Quantum bond vibrations in a C₁₆H₁₂ skeleton with two five-membered rings and one six-membered ring

In a Su–Schrieffer–Heeger model without Coulomb terms, 16 π electrons in all, each of spin ½, move on 16 carbon atoms, bonded along 1–2–3–4–5–6–7–8–9–10–11–12–13–14–6, 3–16–15–5, 7–12. The one-electron matrix h has −t on each of the 18 bonds, and each t is the coordinate of its own untruncated oscillator, with the potential (t − 1)²/κ and the quantum ω. In units of an unstrained bond's hopping, κ = 0.4 and ω = 0.05. Enclose the ground energy E, counted from the free oscillators' zero-point energy.

Bounds are rounded outwards (lower ones down, upper ones up), and both terms of a bond's energy are rounded so as to lower it. The tables' gaps come from the printed numbers.

At t = 1, det(x + h) = x¹⁶ − 18x¹⁴ + 128x¹² − 4x¹¹ − 463x¹⁰ + 42x⁹ + 916x⁸ − 156x⁷ − 987x⁶ + 260x⁵ + 532x⁴ − 196x³ − 106x² + 54x − 4. The occupied Hückel levels are −2.454, −2.147, −1.630, −1.354, −1.134, −0.787, −0.645, −0.492, which before rounding give −21.282. A Lewis structure that doubles 1–2, 3–4, 5–6, 7–12, 8–9, 10–11, 13–14, 15–16, at t = 1.4, gives E ≤ −8·2.4 = −19.2.

At any geometry the electrons' energy is at least −tr|X|, with X = h − μ, and tr|X| ≤ tr(A + XA⁻¹X)/2 for every matrix A > 0. That is quadratic in the t's, so H lies above a set of softened harmonic oscillators. For μ = 0 and a diagonal A, each atom adds −A/2. A bond gains −ct², with c the mean of 1/A on its two atoms, and its ground energy is −c/(1 − κc) + (ω/2)(√(1 − κc) − 1).
A = 1.9, as in McClelland's bound, gives E ≥ −16·0.95 − 18(0.6667 + 0.0028) = −27.251. Better, take A = 1.4 on the one atom with one bond, 1.8 on the ten atoms with two bonds and 2.2 on the five atoms with three bonds:
one bond of type 1–2: c = 40/63, 1 − κc = 47/63, energy −0.8511 − 0.0035
five bonds of type 2–2: c = 5/9, 1 − κc = 7/9, energy −0.7143 − 0.003
nine bonds of type 2–3: c = 50/99, 1 − κc = 79/99, energy −0.633 − 0.0027
three bonds of type 3–3: c = 5/11, 1 − κc = 9/11, energy −0.5556 − 0.0024
So E ≥ −(1·1.4 + 10·1.8 + 5·2.2)/2 − 1·0.8546 − 5·0.7173 − 9·0.6357 − 3·0.558 = −27.0364.

From above, relaxing the bonds to t = 1 + κp, with p the bond order, moves the levels to −2.99, −2.64, −2.03, −1.69, −1.43, −1.01, −0.86, −0.69, at an elastic cost of 2.707. From the unrounded levels, that determinant gives E ≤ −23.962, and mixing in states with one phonon and one electron–hole pair gives E ≤ −23.983 (20 ms). The unrounded levels' HOMO–LUMO gap goes from 0.399 to 0.671. The tables give upper minus lower bound relative to the upper bound's gain over Hückel, here 2.701. The choice A = |X|, with μ at the Fermi level, makes the inequality exact at one geometry. At the relaxed one its diagonal is 1.24, 1.70, 1.88, 1.48, 1.88, 1.82, 1.90, 1.64, 1.66, 1.67, 1.63, 1.92, 1.54, 1.59, 1.56, 1.56. The first two rows are worked above, and each later bound is a separate certificate with a full matrix A.
A | E ≥ | gap
a number | −27.251 | 121%
by number of bonds | −27.0364 | 113%
|X| with every t ≈ 1.24 | −24.336 | 13%
|X| at the relaxed geometry | −24.064 | 3.0%
optimized (40 ms) | −24.062 | 2.9%

At the relaxed geometry the comparison potential touches the true one and is convex, so for classical nuclei that geometry is the global minimum (to 10⁻⁶ in energy). The optimized A leaves frequencies of 0.63 to 0.90 times ω. Against the determinant it loses 0.100, 1.5% of that in the potential's minimum and 98.5% in zero-point energy, while the phonon admixture gains 0.021. Uncertified:
bonds | Hückel p | relaxed t | mean t in the lower bound
1–2 | 0.88 | 1.36 | 1.36
2–3 | 0.44 | 1.16 | 1.16
3–4 | 0.69 | 1.29 | 1.29
3–16 | 0.44 | 1.16 | 1.17
4–5 | 0.51 | 1.19 | 1.19
5–6 | 0.61 | 1.26 | 1.26
5–15 | 0.45 | 1.16 | 1.17
6–7 | 0.38 | 1.14 | 1.15
6–14 | 0.49 | 1.18 | 1.18
7–8 | 0.64 | 1.26 | 1.26
7–12 | 0.55 | 1.22 | 1.22
8–9, 10–11, 11–12 | 0.63 | 1.26 | 1.26
9–10 | 0.68 | 1.27 | 1.27
12–13 | 0.41 | 1.15 | 1.15
13–14 | 0.78 | 1.33 | 1.32
15–16 | 0.80 | 1.33 | 1.33

one change | range of relaxed t | E ≥, relaxed A | E ≥, optimized A | E ≤ | gap
ω = 0.03 | as above | −24.024 | −24.023 | −23.975 | 1.8%
ω = 0.3 | as above | −24.568 | −24.518 | −24.071 | 16%
ω = 0.5 | as above | −24.970 | −24.850 | −24.128 | 25%
ω = 1 | as above | −25.977 | −25.606 | −24.238 | 46%
κ = 0.1 | 1.04 to 1.09 | −21.977 | −21.977 | −21.953 | 3.6%
κ = 0.2 | 1.07 to 1.18 | −22.672 | −22.671 | −22.627 | 3.3%
κ = 0.3 | 1.11 to 1.27 | −23.368 | −23.366 | −23.304 | 3.1%
κ = 1.2 | 1.37 to 2.13 | unstable | −29.689 | −29.521 | 2.0%
κ = 1.5 | 1.44 to 2.43 | unstable | −31.835 | −31.644 | 1.8%